The order of the levels of a Cornell potential with a Gaussian contact term for bottom–charm mesons

In the continuum in three dimensions, H = −0.4∇² + V(r), in GeV and GeV⁻¹, for a reduced mass of 1.25, with V(r) = −0.5/r + 0.18r − 0.6e^(−r²). A level's label starts with its number of radial nodes plus one. In what order do the lowest levels come, and how short a proof does each step have?

Bounds are rounded outwards (lower ones down, upper ones up), and each staircase's heights away from the curve that it bounds, sometimes with an extra margin. Gaps between levels come from the printed numbers.

At a fixed energy ε, w = √r times the radial function obeys w″ = Qw in the variable ln r, with Q = (ℓ + ½)² + 2.5r²(V − ε). By Sturm's theorem its zeros count the sector's levels below ε, and raising Q can only remove zeros. So a staircase above Q can prove that one level is below ε, and a staircase below Q that the next is above. The table lists consecutive levels from a validated integration, with the running number of states, not counting spin. It then gives the uncertified kinetic energy, the gap to the next level, between the middles of their intervals and relative to the lower one's kinetic energy, a separating ε, and the fewest steps found for the two staircases, with at most 60 each and round radii.

level | E between | states | ⟨T⟩ | gap | ε | steps
1s | −0.0226 and −0.0225 | 1 | 0.539 | 106% | 0.4 | 5 + 3
1p | 0.5487 and 0.5488 | 4 | 0.393 | 29% | 0.61 | 12 + 23
2s | 0.6639 and 0.6640 | 5 | 0.427 | 41% | 0.79 | 12 + 7
1d | 0.8387 and 0.8388 | 10 | 0.398 | 30% | 0.9 | 10 + 17
2p | 0.9567 and 0.9568 | 13 | 0.472 | 22% | 1.03 | 17 + 11
1f | 1.0602 and 1.0603 | 20 | 0.441 | 2.3% | – | none found
3s | 1.0703 and 1.0704 | 21 | 0.509 | 23% | 1.13 | 34 + 15
2d | 1.1855 and 1.1856 | 26 | 0.498 | 14% | 1.23 | 23 + 13
1g | 1.2538 and 1.2539 | 35 | 0.491 | – | – | –

Two of these pairs of staircases are written out below. On a step of height ±k², let a be k times its length in ln r. Then y = w′/w becomes k(y + k tanh a)/(k + y tanh a) for +k², and k(y − k tan a)/(k + y tan a) for −k². A finite first step starts w at y = k, and the last step adds a zero if it's entered with y < −k. A wall is an infinitely high step, which starts w at zero or ends the count. Each row gives the radius where a step ends, its height (proved in interval arithmetic), a, the new y and the zeros so far. The proof itself uses unrounded a and y.

For 1d < 0.9, Q = 0.05(5 + 3r)(3r − 5)(r − 5) − 1.5r²e^(−r²), and a staircase above Q must give at least one zero:
r | height | a | y | zeros
1.2 | 6.26 | – | 2.502 | 0
1.7 | 1.78 | 0.4647 | 1.699 | 0
2.1 | −0.4 | 0.1336 | 1.186 | 0
2.5 | −2.21 | 0.2592 | 0.6532 | 0
2.9 | −3.92 | 0.2939 | 0.04916 | 0
4.2 | −5.32 | 0.8543 | −2.537 | 0
4.8 | −1.82 | 0.1801 | −4.232 | 0
5.6 | 7.72 | 0.4283 | −8.083 | 0
7.3 | 52.29 | 1.917 | 16.43 | 1
∞ | wall | – | – | 1

For 2p > 0.9, Q = 0.05(45 − 25r − 45r² + 9r³ − 30r²e^(−r²)), and a staircase below Q must give at most one zero:
r | height | a | y | zeros
0.4 | 1.2 | – | 1.095 | 0
0.6 | 0.4 | 0.2564 | 0.8742 | 0
0.78 | −0.4 | 0.1659 | 0.6239 | 0
0.94 | −1.1 | 0.1957 | 0.3721 | 0
1.1 | −1.8 | 0.2109 | 0.08011 | 0
1.25 | −2.5 | 0.2021 | −0.2414 | 0
1.4 | −3.1 | 0.1995 | −0.6145 | 0
1.6 | −4 | 0.2671 | −1.268 | 0
1.85 | −5.1 | 0.3279 | −2.517 | 0
2.2 | −6.7 | 0.4485 | −7.073 | 0
4.4 | −10.5 | 2.246 | −0.8124 | 1
4.9 | −8.5 | 0.3138 | −1.933 | 1
5.3 | −5 | 0.1755 | −2.752 | 1
5.8 | −0.6 | 0.06983 | −3.733 | 1
6.4 | 7.1 | 0.2623 | −4.761 | 1
7.4 | 20 | 0.6493 | −5.629 | 1
∞ | 52.1 | – | k ≈ 7.218 | 1

For 2p < 1.03, Q = 0.025(90 − 50r − 103r² + 18r³ − 60r²e^(−r²)), and a staircase above Q must give at least two zeros:
r | height | a | y | zeros
0.49 | 2.3 | – | 1.517 | 0
0.71 | 0.8 | 0.3317 | 1.169 | 0
0.89 | −0.2 | 0.1011 | 0.8880 | 0
1.05 | −1.1 | 0.1734 | 0.6133 | 0
1.25 | −1.9 | 0.2403 | 0.2485 | 0
1.4 | −2.9 | 0.1930 | −0.08200 | 0
1.55 | −3.7 | 0.1958 | −0.4674 | 0
1.8 | −4.5 | 0.3172 | −1.255 | 0
2.1 | −5.9 | 0.3744 | −2.772 | 0
3.3 | −7.6 | 1.246 | 5.518 | 1
4.7 | −13.7 | 1.309 | −1.264 | 1
5.2 | −10.6 | 0.3291 | −2.739 | 1
5.7 | −5.1 | 0.2073 | −4.315 | 1
6.2 | 2.8 | 0.1407 | −6.380 | 1
7 | 21.7 | 0.5653 | −13.37 | 1
8.9 | 104.4 | 2.454 | 11.41 | 2
∞ | wall | – | – | 2

For 1f > 1.03, Q = 0.025(490 − 50r − 103r² + 18r³ − 60r²e^(−r²)), and a staircase below Q must give no zeros:
r | height | a | y | zeros
1.8 | 4.09 | – | 2.022 | 0
2.2 | 1.77 | 0.2670 | 1.697 | 0
2.5 | 0.04 | 0.02557 | 1.399 | 0
2.8 | −1.57 | 0.1420 | 1.052 | 0
3.1 | −2.97 | 0.1754 | 0.6733 | 0
3.4 | −4.09 | 0.1868 | 0.2739 | 0
4.9 | −5.16 | 0.8302 | −1.953 | 0
5.5 | −2.76 | 0.1919 | −2.950 | 0
6.1 | 2.34 | 0.1584 | −3.887 | 0
7 | 10.95 | 0.4554 | −4.960 | 0
∞ | 31.67 | – | k ≈ 5.628 | 0